A one-dimensional cluster A₂BC with contact forces

The real line holds two bosons A of mass 9, one particle B of mass 1 and one particle C of mass 3. H = Σpᵢ²/2mᵢ + Σgᵢⱼδ(xᵢ − xⱼ) over six pairs (ħ = 1), where g(AA) = −4, g(AB) = −2, g(AC) = −2 and g(BC) = −1. Is A₂BC stable, and where is the bottom E of its spectrum?

Decimal bounds, including those on the margin of stability, are rounded outwards (lower ones down, upper ones up). Percentages come from the printed bounds.

A pair of reduced mass μ has the cusp exp(−κ|x|), with κ = −μg: κ(AA) = 4 × 9/2 = 18, κ(AB) = 2 × 9/10 = 9/5, κ(AC) = 2 × 9/4 = 9/2 and κ(BC) = 1 × 3/4 = 3/4. So A₂ is bound at −½ × 18 × 4 = −36, AB is bound at −½ × 9/5 × 2 = −9/5, AC is bound at −½ × 9/2 × 2 = −9/2 and BC is bound at −½ × 3/4 × 1 = −3/8.

Hall–Post: the internal kinetic energy is the sum of the pairs' relative ones with weights (mᵢ + mⱼ)/22, and each weight divides that pair's energy. That gives E ≥ −36/(9/11) − 2 × (9/5)/(5/11) − 2 × (9/2)/(6/11) − (3/8)/(2/11) = −28193/400 = −70.4825.

Barta: E is at least the least Hψ/ψ of any positive ψ. The product ψ of the six cusps cancels every δ, and decays in each gap at the rate a = Σκ of the pairs spanning it. With vᵢ = −∂ᵢ ln ψ/mᵢ, the six orderings up to reflection have
ordering | a | v | Hψ/ψ = −Σ½mv² | probability, rounded to sum to 1
AABC | 243/10, 63/5, 39/4 | −27/10, 13/10, 57/20, 13/4 | −6561/200 − 1521/200 − 3249/800 − 507/32 = −12063/200 | 0.1269
AACB | 243/10, 63/5, 87/20 | −27/10, 13/10, 11/4, 87/20 | −6561/200 − 1521/200 − 363/32 − 7569/800 = −12243/200 | 0.2843
ABAC | 243/10, 501/20, 39/4 | −27/10, −3/4, 17/10, 13/4 | −6561/200 − 9/32 − 2601/200 − 507/32 = −12387/200 | 0.0638
ABCA | 243/10, 501/20, 243/10 | −27/10, −3/4, 1/4, 27/10 | −6561/200 − 9/32 − 3/32 − 6561/200 = −13197/200 | 0.0256
ACAB | 243/10, 501/20, 87/20 | −27/10, −1/4, 23/10, 87/20 | −6561/200 − 3/32 − 4761/200 − 7569/800 = −13233/200 | 0.1430
BAAC | 87/20, 501/20, 39/4 | −87/20, −23/10, 17/10, 13/4 | −7569/800 − 4761/200 − 2601/200 − 507/32 = −12423/200 | 0.3564
The least value, in ACAB, proves E ≥ −13233/200 = −66.1650. The probabilities go as 1/Πa, and averaging with their unrounded values gives E ≤ −62.2975.

The v need not be a gradient. Squaring ∂ᵢ + mᵢvᵢ proves E ≥ −max Σ½mv² whenever the separation speeds of two neighbours, before and after their exchange, add up to at least −2g: 8 for AA, 4 for AB, 4 for AC and 2 for BC. The optimum rounds to this, with v reversed and negated in mirror images.
ordering | v | Σ½mv²
AABC | −2.73, 1.27, 2.92, 3.39 | 62.29745
AACB | −2.72, 1.28, 2.84, 4.37 | 62.31245
ABAC | −2.7, −0.69, 1.66, 3.35 | 62.277
ABCA | −2.63, −0.7, 0.3, 2.61 | 62.1605
ACAB | −2.62, −0.22, 2.22, 4.29 | 62.34225
BAAC | −4.3, −2.31, 1.69, 3.29 | 62.34605
In BAAC, for instance, BA has 1.99 + 2.01 = 4 with ABAC, AA has 2 × 4 = 8 and AC has 1.6 + 2.4 = 4 with BACA. Hence E ≥ −62.34605.

For an upper bound, let the rate in a gap depend freely on the two groups that it separates: a = 24.3 for A–ABC, 4.3 for B–A₂C, 9.9 for C–A₂B, 12.8 for A₂–BC and 25 for AB–AC.
ordering | probability, rounded to sum to 1 | v | Σ½mv² | contacts Σga
AABC | 0.1235 | −2.7, 23/18, 2.9, 3.3 | 60.69 | −97.2 − 25.6 − 9.9 = −132.7
AACB | 0.2844 | −2.7, 23/18, 17/6, 4.3 | 61.44 | −97.2 − 25.6 − 4.3 = −127.1
ABAC | 0.0633 | −2.7, −0.7, 151/90, 3.3 | 62.05 | −48.6 − 50 − 19.8 = −118.4
ABCA | 0.0258 | −2.7, −0.7, 7/30, 2.7 | 65.94 | −48.6 − 25 − 48.6 = −122.2
ACAB | 0.1456 | −2.7, −7/30, 2.3, 4.3 | 65.94 | −48.6 − 50 − 8.6 = −107.2
BAAC | 0.3574 | −4.3, −2.3, 151/90, 3.3 | 62.05 | −8.6 − 100 − 19.8 = −128.4
The unrounded entries give E ≤ −62.3065, and sums of 3, 8 and 24 such functions, with identical particles told apart and then symmetrized, give −62.3075, −62.3098 and −62.3113 (0.63 s).

Against E ≤ −62.3113, relative gaps are 13% for Hall–Post, 6.2% for Barta and 0.015% for the unrounded v, whose bound is −62.3208 (10 ms). Uncertified, the optimum's multipliers (and the trial state) give probability 0.358 (0.357) to BAAC, 0.281 (0.283) to AACB and 0.150 (0.147) to ACAB, the trial state's three likeliest orderings, while ⟨δ⟩ is 18.82 (18.81) for AA, 3.76 (3.76) for AB, 7.80 (7.81) for AC and 3.12 (3.11) for BC.

The same bound on the fragments gives thresholds of at least −52.5183 for B + A₂C, at least −42.9004 for C + A₂B, −291/8 for A₂ + BC, at least −7.9237 for A + ABC and −63/10 for AB + AC. So A₂BC is stable, by at least 9.7930, or about 16% of |E|.